The transverse-field Ising model on a polyhedron of 5 triangles, 2 quadrilaterals and 1 pentagon, at Γ = 1

With Pauli matrices on 8 sites, H = C − Γ Σ Xᵢ and C = Σ J ZᵢZⱼ over 14 bonds:
J = 2 on 1–7, 4–6, 6–7
J = 1 on 2–8, 3–8, 6–8, 7–8
J = −1 on 1–2, 1–5, 2–3, 3–4, 4–5, 5–6, 5–7
Bound the lowest energy E₀.

Bounds are rounded outwards (lower ones down, upper ones up), and the values g(b) are rounded down before they are summed. Errors come from the printed bounds.

C is least, −9, in 12 configurations, such as {1,2,3,5,6} down, which frustrates 3–4, 4–5, 5–7, 7–8. So −9 − 8×1 = −17 ≤ E₀ ≤ −9. Give each site half of its bonds' energy, of size at most ½Σ|J|. Xᵢ anticommutes with that, so E₀ ≥ −2×√(1² + 1.5²) − 4×√(1² + 2²) − 2×√(1² + 3²) ≥ −18.875. That ignores frustration. Sharing out only 0.3C, and bounding the rest by C's minimum, E₀ ≥ −0.7×9 − 2×√(1² + 0.45²) − 4×√(1² + 0.6²) − 2×√(1² + 0.9²) ≥ −15.849.

No off-diagonal element is positive, so E₀ ≥ min Hψ/ψ over configurations, for any ψ > 0 (Barta). Take ψ = r^(C/2) with r = 0.74. If flipping site i raises C by 2bᵢ, then Hψ/ψ = Σ g(bᵢ) with g(b) = −b/2 − 0.74ᵇ, which is at least −3.165 at b = 6, −2.3 at 4, −1.906 at 3, −1.548 at 2, −1.24 at 1, −1 at 0, −0.852 at −1, −0.827 at −2, −0.968 at −3, −1.335 at −4, −3.09 at −6. The worst configuration at each value of C:
C | configurations | down spins of the worst | Hψ/ψ
−9 | 12 | {1,2,3,5,6} | g(6) + g(4) + g(3) + 2g(2) + g(1) + 2g(0) ≥ −13.707
−7 | 8 | {1,2,5,6} | g(6) + g(4) + 2g(2) + g(1) + 2g(0) + g(−1) ≥ −12.653
−5 | 38 | {1…5} | 2g(4) + 2g(3) + 2g(0) + 2g(−2) ≥ −12.066
−3 | 36 | {1,3,5,6} | g(6) + 2g(2) + 3g(0) + g(−1) + g(−3) ≥ −11.081
−1 | 32 | {2,3,5,6} | g(6) + g(2) + 2g(1) + g(0) + 2g(−2) + g(−4) ≥ −11.182
1 | 48 | {2,5,6} | g(6) + g(2) + g(0) + 2g(−1) + 2g(−2) + g(−4) ≥ −10.406
3 | 36 | {1,2,3,5} | g(4) + g(3) + g(1) + g(0) + 2g(−2) + g(−4) + g(−6) ≥ −12.525
5 | 24 | {1,2,5} | g(4) + g(1) + g(−1) + 4g(−2) + g(−6) ≥ −10.79
7 | 4 | {1,5} | g(2) + g(1) + g(−1) + 3g(−2) + g(−4) + g(−6) ≥ −10.546
9 | 8 | {1,3,5} | g(2) + g(−1) + 3g(−2) + g(−3) + g(−4) + g(−6) ≥ −10.274
11 | 6 | {2,3,5} | 2g(1) + g(0) + 3g(−4) + 2g(−6) ≥ −13.665
13 | 4 | {2,5} | 2g(−1) + 2g(−2) + 2g(−4) + 2g(−6) ≥ −12.208
So Barta's bound is E₀ ≥ −13.707.

The eigenvector certifies −12.31182 ≤ E₀ ≤ −12.31181. It has mean X ≈ 0.64, and weight ≈ 0.59 on the 12 minima of C. Optimized Barta and Rayleigh bounds, with sizes counted after symmetry, and errors from that upper end relative to the 3.31181 that it gains below −9:
  log ψ ∝ C (1 parameter): −13.703 (42%) and −12.131 (5.5%)
  a weight per bond (8 parameters): −12.895 (18%) and −12.196 (3.5%)
  + ZᵢZⱼ at distance 2 (16 parameters): −12.486 (5.3%) and −12.3026 (0.28%)
  + any function of each bᵢ (25 parameters): −12.362 (1.5%) and −12.3105 (0.040%)
Minimizing ⟨H⟩ subject only to ⟨O†O⟩ ≥ 0 needs no enumeration. It gives −13.073 (23%; 53 moments) with O spanned by 1 and single Paulis, −13.007 (21%; 124 moments) with bond ZZ too and −12.338 (0.79%; 789 moments, 0.6 s) with all bond strings.

The two simple lower bounds at other fields, each retuned, with wC shared out among the sites and the rest bounded by C's minimum:
Γ | w | anticommutation ≥ | r | Barta ≥ | E₀ ≤
0.25 | 0.05 | −10.74 | 0.58 | −9.90 | −9.46
3 | 0.85 | −29.54 | 0.8681 | −27.08 | −25.72
10 | 1 | −81.90 | 0.9531 | −81.11 | −80.55